An exciton in a square quantum well

An electron and a hole with m_h/m_e = 1.5 lie between hard walls at z = 0 and 0.125. With p their relative momentum in the plane and r their distance, H = ½p² − 0.3∂²/∂z_e² − 0.2∂²/∂z_h² − 1/r, in effective atomic units. In the continuum, enclose E, the lowest level with L_z = 0 that is even about the midplane, measured from 32π².

Bounds are rounded outwards (lower ones down, upper ones up), with the costs Δ rounded down, and θ and the lowest K up. Percentages come from the printed bounds, and the one after “at most” is rounded up.

With ρ the distance in the plane, 1/r ≤ 1/ρ gives the two-dimensional level n = 1/2, E ≥ −2.

Subband n is sin(nπz/0.125). The next six pairs of electron and hole subbands of even parity, (2, 2), (1, 3), (3, 1), (2, 4), (3, 3) and (1, 5), cost 3, 16/5, 24/5, 39/5, 8 and 48/5 times 32π² more than the lowest, or at least Δ = 947, 1010, 1515, 2463, 2526 and 3031. Hydrogen's ground state gives ⟨1/r⟩ ≤ √(2⟨K⟩) for the whole kinetic energy K. The ratio of that bound to K's excess over the threshold falls as K grows. So in the higher subbands it is greatest at their lowest K, about 1264, where it's √2528/947 ≤ θ = 0.054. So 0.946Δ is left after the attraction. Let V(ρ) be the elements of 1/r from the lowest subband, with V₁ the diagonal one. Keeping that subband alone, the planar well of depth V₁ bounds E from above. Completing a square with each higher subband's remaining cost gives the deeper well W = V₁ + ΣV²/(0.946Δ), which bounds it from below. The table shows three of the V. Its W sums five, unrounded, and charges the rest of the variance to the sixth Δ.
ρ | 1/ρ | V₁ | V to (2, 2) | V to (1, 3) | V to (3, 1) | variance of 1/r | W | 0.98/ρ + 0.05
0.005 | 200 | 64.1 | 26 | −13 | −13 | 2600 | 65.8 | 196
0.009 | 111 | 50.6 | 17 | −9.1 | −9.1 | 870 | 51.2 | 109
0.02 | 50.0 | 33.4 | 7.8 | −4.3 | −4.3 | 130 | 33.5 | 49.1
0.03 | 33.3 | 25.7 | 4.5 | −2.5 | −2.5 | 38 | 25.7 | 32.7
0.06 | 16.7 | 15.1 | 1.3 | −0.72 | −0.72 | 2.7 | 15.1 | 16.4
0.1 | 10.0 | 9.57 | 0.38 | −0.22 | −0.22 | 0.25 | 9.57 | 9.85
0.2 | 5.00 | 4.94 | 0.058 | −0.034 | −0.034 | 0.0058 | 4.94 | 4.95
0.4 | 2.50 | 2.49 | 0.0078 | −0.0045 | −0.0045 | 1.0e-4 | 2.49 | 2.50
0.7 | 1.43 | 1.43 | 0.0015 | −8.6e-4 | −8.6e-4 | 3.7e-6 | 1.43 | 1.45
1 | 1.00 | 0.999 | 5.1e-4 | −3.0e-4 | −3.0e-4 | 4.4e-7 | 0.999 | 1.03
The last column is proved to exceed W, so E ≥ −0.05 − 0.98²/(2·0.5²) ≥ −1.98. The mean squared separation along z is (1/64)·(1/6 − 1/π²) ≈ 0.001021, so far out V₁ ≈ 1/ρ − 5.11e-4/ρ³.

Fine staircases put V₁'s level between −1.71875 and −1.71660, so E ≤ −1.71660. All the V² add up to the variance of 1/r in the lowest subband, so W's sum can stop after a few terms, with the remainder charged to the next Δ:
terms | next Δ | lower | gap/binding | seconds
0 | 947 | −1.72148 | 0.28% | 0.7
1 | 1010 | −1.72136 | 0.28% | 0.7
2 | 1515 | −1.72082 | 0.25% | 0.7
3 | 2463 | −1.72045 | 0.22% | 0.8
5 | 3031 | −1.72036 | 0.22% | 0.8
So one subband misses at most 0.22% of the binding energy, which is taken at the upper bound. The staircases' own error is 57% of the last gap.

The one-subband state has ⟨ρ⟩ ≈ 0.561 and ⟨V₁⟩ ≈ 3.22, and ⟨V²⟩/Δ is 0.69/947 ≈ 7.3e-4 for (2, 2), 0.20/1010 ≈ 2.0e-4 for (1, 3), 0.20/1515 ≈ 1.3e-4 for (3, 1), 0.067/2463 ≈ 2.7e-5 for (2, 4) and 0.28/2526 ≈ 1.1e-4 for (3, 3) (uncertified).

Scaling the width, with each E measured from its own subband:
width | θ | lower | upper | gap/binding
0.0375 | 0.016 | −1.89550 | −1.89412 | 0.073%
0.075 | 0.032 | −1.81198 | −1.80968 | 0.13%
0.1 | 0.043 | −1.76387 | −1.76087 | 0.17%
0.125 | 0.054 | −1.72036 | −1.71660 | 0.22%
0.15 | 0.064 | −1.68064 | −1.67606 | 0.27%